Two qubits with XY exchange, and one mode with anisotropic coupling

With Pauli matrices X, Y, Z and an untruncated oscillator a, in units of a's quantum,
H = 1.5(Z₁ + Z₂) + X₁X₂ + Y₁Y₂ + a†a + [(0.4X₁ + 0.2iY₁)a† + h.c.].
Bound the ground energy E from below, by sums of squares and by constraints on the ground state's moments.

Bounds are rounded outwards (lower ones down, upper ones up). Gaps and percentages come from the printed numbers.

H is real and commutes with Z₁Z₂(−1)^(a†a). A Ritz state with up to 6 quanta gives E ≤ −3.11687848, which is S ≈ 0.117 below the uncoupled level at −3.000. Dropping the square A†A with A = 0.4X₁ + 0.2iY₁ + a leaves −0.2 + 1.66Z₁ + 1.5Z₂ + X₁X₂ + Y₁Y₂, so E ≥ −3.3600, a gap of 2.1 S.

Any other squares A†A may be dropped too, if what remains acts on the qubits alone. Letting A combine a, a† and qubit operators of the same symmetry gives −3.1229, closing 98% of that gap. Further terms in A, the best pair first, with the runners-up in brackets:
Z₁Z₂a and Z₁Z₂a†: −3.116944, 99.97% closed (in their place, the pair with Z₁a would reach about −3.117385 and that with Y₁Y₂a −3.117545).

Pruned and rounded, such a certificate is H = R + Σ Qᵢⱼvᵢ†vⱼ, with Q positive semidefinite and given by its lower triangle:
v = (X₁, X₂, iY₂, X₁Z₂, iY₁Z₂, Z₁X₂, iZ₁Y₂, a, Z₁Z₂a, Z₁Z₂a†),
Q = [0.249; 0.134, 0.274; −0.02, −0.208, 0.206; 0.044, −0.142, 0.172, 0.496; 0.189, 0.277, −0.179, −0.44, 0.648; 0.04, 0.106, −0.084, 0.011, 0.034, 0.181; 0.08, −0.041, 0.074, 0.011, 0.058, −0.161, 0.201; 0.103, 0.015, −0.008, 0, 0.015, 0.005, 0.045, 0.404; 0.037, 0.029, 0.045, 0.053, 0.098, 0.033, −0.015, 0, 0.527; 0.052, 0.074, −0.05, −0.147, 0.199, 0.025, 0, 0, 0, 0.069].
Expanding reproduces H's terms with oscillators, here up to adjoints:
X₁a: 0.103 + 0.098 + 0.199 = 0.4
iY₁a: −0.053 − 0.147 = −0.2
a†a: 0.404 + 0.527 + 0.069 = 1
X₂a: 0.015 − 0.015 = 0
iY₂a: 0.008 − 0.033 + 0.025 = 0
iY₁Z₂a: −0.037 + 0.052 − 0.015 = 0
Z₁X₂a: 0.045 − 0.05 + 0.005 = 0
iZ₁Y₂a: −0.029 + 0.074 − 0.045 = 0
What remains is R = −2.324 + 0.26Z₁ + 0.674Z₂ + 0.272X₁X₂ + 0.264Y₁Y₂ + 0.128Z₁Z₂, whose lowest eigenvalue gives E ≥ −3.131. This short version closes 94% of the first gap.

Allowing every A that is linear in the oscillator is the same as minimizing ⟨H⟩ over moments of degree 2 with all ⟨A†A⟩ ≥ 0, and gives −3.11687849. An eigenstate also has ⟨[H, O]⟩ = 0.
A ground state has ⟨O†[H, O]⟩ ≥ 0 as well, since O cannot lower its energy. One case limits the fourth moment:
O = a²: ⟨0.8X₁a†²a + 0.4iY₁a†²a + 2a†²a²⟩ ≤ 0.

With O running over the products whose commutator fits the degree, and ⟨Oᵢ†[H, Oⱼ]⟩ a positive matrix, these constraints leave the bound at −3.11687849, a gap of 8.5e-8 S, both at degree 2 (27 moments, 30 ms) and at degree 4 (65 moments, 50 ms). The solver's residuals are bounded with the ground state's ‖aᵏψ‖ ≤ 0.6ᵏ, which follows from taking those powers for O. Maximizing ⟨H⟩ under all the constraints gives E ≤ −3.1168784 with no trial state.

With ⟨H⟩ held below the Ritz bound, the squares and commutators of degree 4, with the limits on fourth moments, enclose these moments of the equal mixture of ground states:
moment | optimum with squares of degree 2 (uncertified) | proved
⟨Z₁⟩ | −0.927 | [−0.9274, −0.9273]
⟨Z₂⟩ | −0.982 | [−0.9819, −0.9818]
⟨X₁X₂⟩ | −0.043 | [−0.0427, −0.0426]
⟨Y₁Y₂⟩ | −0.029 | [−0.0295, −0.0294]
⟨X₁a⟩ | −0.195 | [−0.1954, −0.1953]
⟨iY₁a⟩ | 0.180 | [0.1795, 0.1796]
⟨a²⟩ | 0.042 | [0.0422, 0.0423]
⟨a†a⟩ | 0.047 | [0.0470, 0.0471]